Moment hierarchy for the transverse-field Ising ferromagnet on the simple cubic lattice, h = 4

Spins 1/2 with Pauli matrices X, Y, Z sit on the infinite simple cubic lattice. Its 3D cell has one site (A), and A(1,0,0) is A shifted by (1,0,0) cells. Each cell's three bonds are equivalent, with J = −1: A–A(1,0,0), A–A(0,1,0), A–A(0,0,1).
H = Σ J ZᵢZⱼ − h Σ Xᵢ counts each bond once, with h = 4. Bound the ground-state energy per site, e.

Bounds and proved ranges are rounded outwards (lower ends down, upper ends up). Gaps and percentages come from the printed numbers.

Let z be the mean of ⟨ZZ⟩ over the bonds and x that of ⟨X⟩ over the sites. Then e = −3z − 4x. A site's X term anticommutes with its half of its bonds, of norm 3. Their squares add, so e ≥ −√(4² + 3²) ≥ −5.0000.

Any state bounds e from above. These repeat a unit along the given cell vectors, perhaps with commuting or disjoint gates on top, so that interval arithmetic can evaluate them on the infinite lattice.
optimized unit | repeated by | e ≤
one unentangled spin | (1,0,0) (0,1,0) (0,0,1) | −4.3333
one spin with 3 commuting gates exp(−iθSᶻSᶻ), one a bond, in local axes | (1,0,0) (0,1,0) (0,0,1) | −4.3634
one 16-site cluster | (2,−2,0) (1,1,2) (1,1,−2) | −4.3506
one 12-site cluster joined by three 4-site gates | (2,0,−2) (1,0,2) (0,2,0) | −4.3610

The matrix ⟨P†Q⟩ over any list of operators is positive semidefinite in every state. A ground state averaged over symmetries keeps its energy, so entries can be equated under translations and 48 point operations, and many vanish or coincide by spin symmetries and time reversal. Optimizing over the remaining entries, or moments, is a semidefinite program, whose dual certificate is verified in interval arithmetic. The list is centred on A, with 1 included, and reach is the sum of an operator's sites' distances from the centre, in bonds. For example, with A, A(1,0,0), A(−1,0,0), A(0,1,0) as sites 0 to 3, the matrix's real part includes
P \ Q | Z₀ | Z₁ | Z₂ | Z₃ | iY₀
Z₀ | 1 | z | z | z | x
Z₁ | z | 1 | ⟨Z₁Z₂⟩ | ⟨Z₁Z₃⟩ | 0
Z₂ | z | ⟨Z₁Z₂⟩ | 1 | ⟨Z₁Z₃⟩ | 0
Z₃ | z | ⟨Z₁Z₃⟩ | ⟨Z₁Z₃⟩ | 1 | 0
iY₀ | x | 0 | 0 | 0 | 1

rung | operators added (how many) | moments | e ≥ | relative gap to −4.3634 | uncertified z, x | seconds
1 | X, Y, Z to reach 1 (21); H's own bond strings to reach 1 (6) | 12 | −4.5248 | 3.7% | 0.52, 0.74 | <0.1
2 | X, Y, Z to reach 2 (75); H's own bond strings to reach 3 (36) | 58 | −4.4276 | 1.5% | 0.53, 0.71 | <0.1
3 | other Pauli strings on bonds to reach 1 (48) | 102 | −4.4003 | 0.85% | 0.51, 0.72 | 0.1
4 | products of spins two steps apart to reach 2 (297) | 442 | −4.3867 | 0.53% | 0.50, 0.72 | 1
5 | X, Y, Z to reach 3 (189); three-spin products to reach 2 (405) | 1114 | −4.3753 | 0.27% | 0.51, 0.71 | 12
Three-spin products live on connected triples.

Starting from rung 4's −4.3867, each group of operators is either dropped or extended by one shell, and the extensions' gains were used to choose rung 5:
operators | e ≥ if dropped | next reach (how many) | moments | e ≥ if extended
X, Y, Z | −4.3900 | 3 (189) | 655 | −4.3776
H's own bond strings | −4.3877 | 5 (114) | 624 | −4.3864
other Pauli strings on bonds | −4.3908 | 3 (288) | 940 | −4.3815
products of spins two steps apart | −4.4003 | not run | – | –
three-spin products | absent | 2 (405) | 549 | −4.3819
Dropping products of spins two steps apart costs most, 0.0136 or 58% of that rung's gap. Of the extensions that were run, that of X, Y, Z gains most, 0.0091 or 39% of that rung's gap.

Rung 5 raises the −5.0000 found by hand to −4.3753, with a separate certificate that isn't printed. So −4.3753 ≤ e ≤ −4.3634, which is 0.0301 to 0.0420 below the unentangled state's −4.3333. Quantum Monte Carlo on 1000 sites at temperature 1/10 gives an uncertified −4.3672 ± 0.0011. Minimizing and maximizing a mean under rung 4 and e ≤ −4.3634 bounds it too.
symmetry-averaged mean | rung 5, uncertified | best trial state | proved range
z | 0.512 | 0.525 | 0.367 to 0.625
x | 0.710 | 0.697 | 0.622 to 0.816
ZZ on A–A(1,1,0) (2 steps) | 0.488 | not run | 0.327 to 0.613
ZZ on A–A(2,0,0) (2 steps) | 0.485 | not run | 0.317 to 0.613
ZZ on A–A(1,1,1) (3 steps) | 0.485 | not run | 0.319 to 0.617
ZZ on A–A(2,1,0) (3 steps) | 0.484 | not run | 0.321 to 0.615
ZZ on A–A(2,1,1) (4 steps) | 0.486 | not run | not run

At other values of h, rung 4 and a state with commuting gates, its repeating unit and angles chosen afresh for each row, give these bounds, beside the rung's uncertified means:
h | e ≥ | e ≤ | relative gap | z | x | ZZ on A–A(1,1,0)
1 | −3.0836 | −3.0834 | 0.0065% | 0.97 | 0.17 | 0.97
2 | −3.3367 | −3.3351 | 0.048% | 0.89 | 0.34 | 0.88
3 | −3.7670 | −3.7594 | 0.20% | 0.73 | 0.52 | 0.73
5 | −5.2025 | −5.1587 | 0.85% | 0.23 | 0.90 | 0.18
6 | −6.1434 | −6.1217 | 0.35% | 0.12 | 0.96 | 0.06
8 | −8.0990 | −8.0923 | 0.083% | 0.07 | 0.99 | 0.02